A sum of squares for the Majorana–Hubbard model on a tree of eight sites

The γᵢ are Hermitian, with γᵢγⱼ + γⱼγᵢ = 2δᵢⱼ, and act on 16 states, of both fermion parities. A string is a Hermitian product such as iγ₁γ₂, and squares to 1. Enclose the lowest eigenvalue E₀ of
  (a) H = −iγ₁γ₂ − iγ₂γ₃ − iγ₂γ₄ + iγ₄γ₅ + iγ₅γ₆ − iγ₅γ₇ − iγ₇γ₈ + 3γ₄γ₅γ₇γ₈
  (b) H = 2iγ₁γ₂ + 2iγ₂γ₃ + 3iγ₂γ₄ + 2iγ₄γ₅ + 2iγ₅γ₆ + 3iγ₅γ₇ + 3iγ₇γ₈ + 2γ₅γ₆γ₇γ₈
  (c) H = iγ₁γ₂ + iγ₂γ₃ + iγ₂γ₄ + iγ₄γ₅ + iγ₅γ₆ − iγ₅γ₇ + 2iγ₇γ₈ + γ₂γ₄γ₅γ₆

Bounds are rounded outwards (lower ones down, upper ones up). Unless stated otherwise, percentages come from the rounded numbers as printed.

(a) Giving each term its own lowest eigenvalue, E₀ ≥ −10. The aim is to write the energy as a constant plus squares A†A, whose means cannot be negative. Take
  A₁ = 4iγ₂γ₄ + iγ₅γ₆ − 3γ₁γ₄ + 3γ₃γ₄
    A₁†A₁ = 35 − 8γ₂γ₄γ₅γ₆ − 24iγ₁γ₂ − 24iγ₂γ₃
  A₂ = 3 − iγ₂γ₄ + iγ₄γ₅ + iγ₅γ₆ + 3γ₄γ₅γ₇γ₈
    A₂² = 21 − 6iγ₂γ₄ + 6iγ₄γ₅ + 6iγ₅γ₆ + 18γ₄γ₅γ₇γ₈ + 2γ₂γ₄γ₅γ₆ − 6iγ₇γ₈
Let W = A₁†A₁ + 4A₂², and compare it with the energy term by term:
operator | coefficient in W | in 24H
iγ₁γ₂ | −24 | −24
iγ₂γ₃ | −24 | −24
iγ₂γ₄ | 4·(−6) = −24 | −24
iγ₄γ₅ | 4·6 = 24 | 24
iγ₅γ₆ | 4·6 = 24 | 24
iγ₅γ₇ | 0 | −24
iγ₇γ₈ | 4·(−6) = −24 | −24
γ₄γ₅γ₇γ₈ | 4·18 = 72 | 72
γ₂γ₄γ₅γ₆ | −8 + 4·2 = 0 | 0
1 | 35 + 4·21 = 119 | 0
So 24H = W − 119 − 24iγ₅γ₇. As ⟨W⟩ ≥ 0 and no string's mean exceeds 1 in size, E₀ ≥ (−119 − 24)/24 = −143/24 ≥ −5.9584.

For an upper bound, start from the uniform mixture with iγ₁γ₂ = iγ₅γ₇ = iγ₄γ₈ = 1. With c = cos θ and s = sin θ, U = exp(iθG/2) has U†PU = cP + i·sPG if P anticommutes with G. Apply U in turn for
  G = iγ₁γ₃, c₁ = 21/29, s₁ = −20/29
  G = iγ₆γ₇, c₂ = 24/25, s₂ = 7/25
  G = γ₂γ₅γ₇γ₈, c₃ = 40/41, s₃ = −9/41
Only products of the fixed strings have nonzero means in the starting state, so ⟨iγ₁γ₂⟩ = c₁c₃ = 840/1189, ⟨iγ₂γ₃⟩ = −s₁c₃ = 800/1189, ⟨iγ₂γ₄⟩ = −c₂s₃ = 216/1025, ⟨iγ₄γ₅⟩ = ⟨iγ₇γ₈⟩ = 0, ⟨iγ₅γ₆⟩ = −s₂c₃ = −56/205, ⟨iγ₅γ₇⟩ = c₂ = 24/25, ⟨γ₄γ₅γ₇γ₈⟩ = −c₂c₃ = −192/205. This gives ⟨H⟩ = −840/1189 − 800/1189 − 216/1025 − 56/205 − 24/25 + 3·(−192/205) ≤ −5.6329.

Hence −5.9584 ≤ E₀ ≤ −5.6329, a gap of 5.8% of the trial energy's depth below the spectrum's mean (at 0). Numerically (uncertified) E₀ ≈ −5.6766, so the lower bound has 87% of the slack. Of the unrounded lower bound's slack in the ground state, in shares rounded to add up, the squares in turn hold 18%, 65%, and the leftover terms 17%.

(b) Term by term, E₀ ≥ −19. Take
  A₁ = 4 + 6iγ₅γ₇ − 5γ₅γ₈
    A₁†A₁ = 77 + 48iγ₅γ₇ + 60iγ₇γ₈
  A₂ = 2 + iγ₄γ₅ + iγ₅γ₆ + γ₅γ₆γ₇γ₈
    A₂² = 7 + 4iγ₄γ₅ + 4iγ₅γ₆ + 4γ₅γ₆γ₇γ₈ − 2iγ₇γ₈
  A₃ = 3 + 4iγ₂γ₄ + 2γ₁γ₄ − 2γ₃γ₄
    A₃†A₃ = 33 + 24iγ₂γ₄ + 16iγ₁γ₂ + 16iγ₂γ₃
Let W = A₁†A₁ + 8A₂² + 2A₃†A₃:
operator | in W | in 16H
iγ₁γ₂ | 2·16 = 32 | 32
iγ₂γ₃ | 2·16 = 32 | 32
iγ₂γ₄ | 2·24 = 48 | 48
iγ₄γ₅ | 8·4 = 32 | 32
iγ₅γ₆ | 8·4 = 32 | 32
iγ₅γ₇ | 48 | 48
iγ₇γ₈ | 60 + 8·(−2) = 44 | 48
γ₅γ₆γ₇γ₈ | 8·4 = 32 | 32
1 | 77 + 8·7 + 2·33 = 199 | 0
So 16H = W − 199 + 4iγ₇γ₈. Thus E₀ ≥ (−199 − 4)/16 = −203/16 = −12.6875.

For an upper bound, start from the uniform mixture with iγ₂γ₄ = iγ₅γ₆ = iγ₇γ₈ = −1. Apply U in turn for
  G = iγ₅γ₈, c₁ = 15/17, s₁ = 8/17
  G = iγ₁γ₄, c₂ = 4/5, s₂ = 3/5
  G = iγ₃γ₄, c₃ = 4/5, s₃ = −3/5
  G = γ₄γ₆γ₇γ₈, c₄ = 24/25, s₄ = 7/25
Then ⟨iγ₁γ₂⟩ = −s₂ = −3/5, ⟨iγ₂γ₃⟩ = c₂s₃ = −12/25, ⟨iγ₂γ₄⟩ = −c₂c₃c₄ = −384/625, ⟨iγ₄γ₅⟩ = −s₄ = −7/25, ⟨iγ₅γ₆⟩ = −c₁c₄ = −72/85, ⟨iγ₅γ₇⟩ = −s₁c₄ = −192/425, ⟨iγ₇γ₈⟩ = −c₁ = −15/17, ⟨γ₅γ₆γ₇γ₈⟩ = −c₄ = −24/25. This gives ⟨H⟩ = 2·(−3/5) + 2·(−12/25) + 3·(−384/625) + 2·(−7/25) + 2·(−72/85) + 3·(−192/425) + 3·(−15/17) + 2·(−24/25) ≤ −12.1796.

Hence −12.6875 ≤ E₀ ≤ −12.1796, a gap of 4.2% of the trial energy's depth below the spectrum's mean (at 0). Numerically E₀ ≈ −12.2619, so the lower bound has 84% of the slack. The squares hold 21%, 59%, 12%, and the leftover terms 8%.

(c) Term by term, E₀ ≥ −9. Take
  A₁ = 2 + 5iγ₂γ₄ + iγ₄γ₅ − 2iγ₅γ₆ + 2γ₁γ₄ − 2γ₃γ₄
    A₁†A₁ = 42 + 20iγ₂γ₄ + 4iγ₄γ₅ − 8iγ₅γ₆ + 20γ₂γ₄γ₅γ₆ + 20iγ₁γ₂ + 20iγ₂γ₃ − 4iγ₁γ₅ + 4iγ₃γ₅
  A₂ = 4 + 8iγ₄γ₅ − γ₁γ₄ + γ₃γ₄ − 7γ₄γ₆ + 2γ₄γ₇
    A₂†A₂ = 135 + 64iγ₄γ₅ + 16iγ₁γ₅ − 16iγ₃γ₅ + 112iγ₅γ₆ − 32iγ₅γ₇
  A₃ = 3 − iγ₅γ₇ + 3iγ₇γ₈
    A₃² = 19 − 6iγ₅γ₇ + 18iγ₇γ₈
Let W = 4A₁†A₁ + A₂†A₂ + 8A₃²:
operator | in W | in 80H
iγ₁γ₂ | 4·20 = 80 | 80
iγ₂γ₃ | 4·20 = 80 | 80
iγ₂γ₄ | 4·20 = 80 | 80
iγ₄γ₅ | 4·4 + 64 = 80 | 80
iγ₅γ₆ | 4·(−8) + 112 = 80 | 80
iγ₅γ₇ | −32 + 8·(−6) = −80 | −80
iγ₇γ₈ | 8·18 = 144 | 160
γ₂γ₄γ₅γ₆ | 4·20 = 80 | 80
iγ₁γ₅ | 4·(−4) + 16 = 0 | 0
iγ₃γ₅ | 4·4 − 16 = 0 | 0
1 | 4·42 + 135 + 8·19 = 455 | 0
So 80H = W − 455 + 16iγ₇γ₈. Thus E₀ ≥ (−455 − 16)/80 = −5.8875.

For an upper bound, start from the uniform mixture with iγ₁γ₂ = iγ₅γ₆ = iγ₇γ₈ = −1. Apply U in turn for
  G = iγ₁γ₄, c₁ = 3/5, s₁ = −4/5
  G = iγ₄γ₆, c₂ = 15/17, s₂ = 8/17
  G = iγ₁γ₃, c₃ = 21/29, s₃ = −20/29
  G = iγ₅γ₈, c₄ = 40/41, s₄ = −9/41
Then ⟨iγ₁γ₂⟩ = −c₁c₃ = −63/145, ⟨iγ₂γ₃⟩ = c₁s₃ = −12/29, ⟨iγ₂γ₄⟩ = s₁c₂ = −12/17, ⟨iγ₄γ₅⟩ = −s₂c₄ = −320/697, ⟨iγ₅γ₆⟩ = −c₂c₄ = −600/697, ⟨iγ₅γ₇⟩ = −s₄ = 9/41, ⟨iγ₇γ₈⟩ = −c₄ = −40/41, ⟨γ₂γ₄γ₅γ₆⟩ = s₁c₄ = −32/41. This gives ⟨H⟩ = −63/145 − 12/29 − 12/17 − 320/697 − 600/697 − 9/41 + 2·(−40/41) − 32/41 ≤ −5.8253.

Hence −5.8875 ≤ E₀ ≤ −5.8253, a gap of 1.1% of the trial energy's depth below the spectrum's mean (at 0). Numerically E₀ ≈ −5.8449, so the lower bound has 68% of the slack. The squares hold 47%, 16%, 23%, and the leftover terms 14%.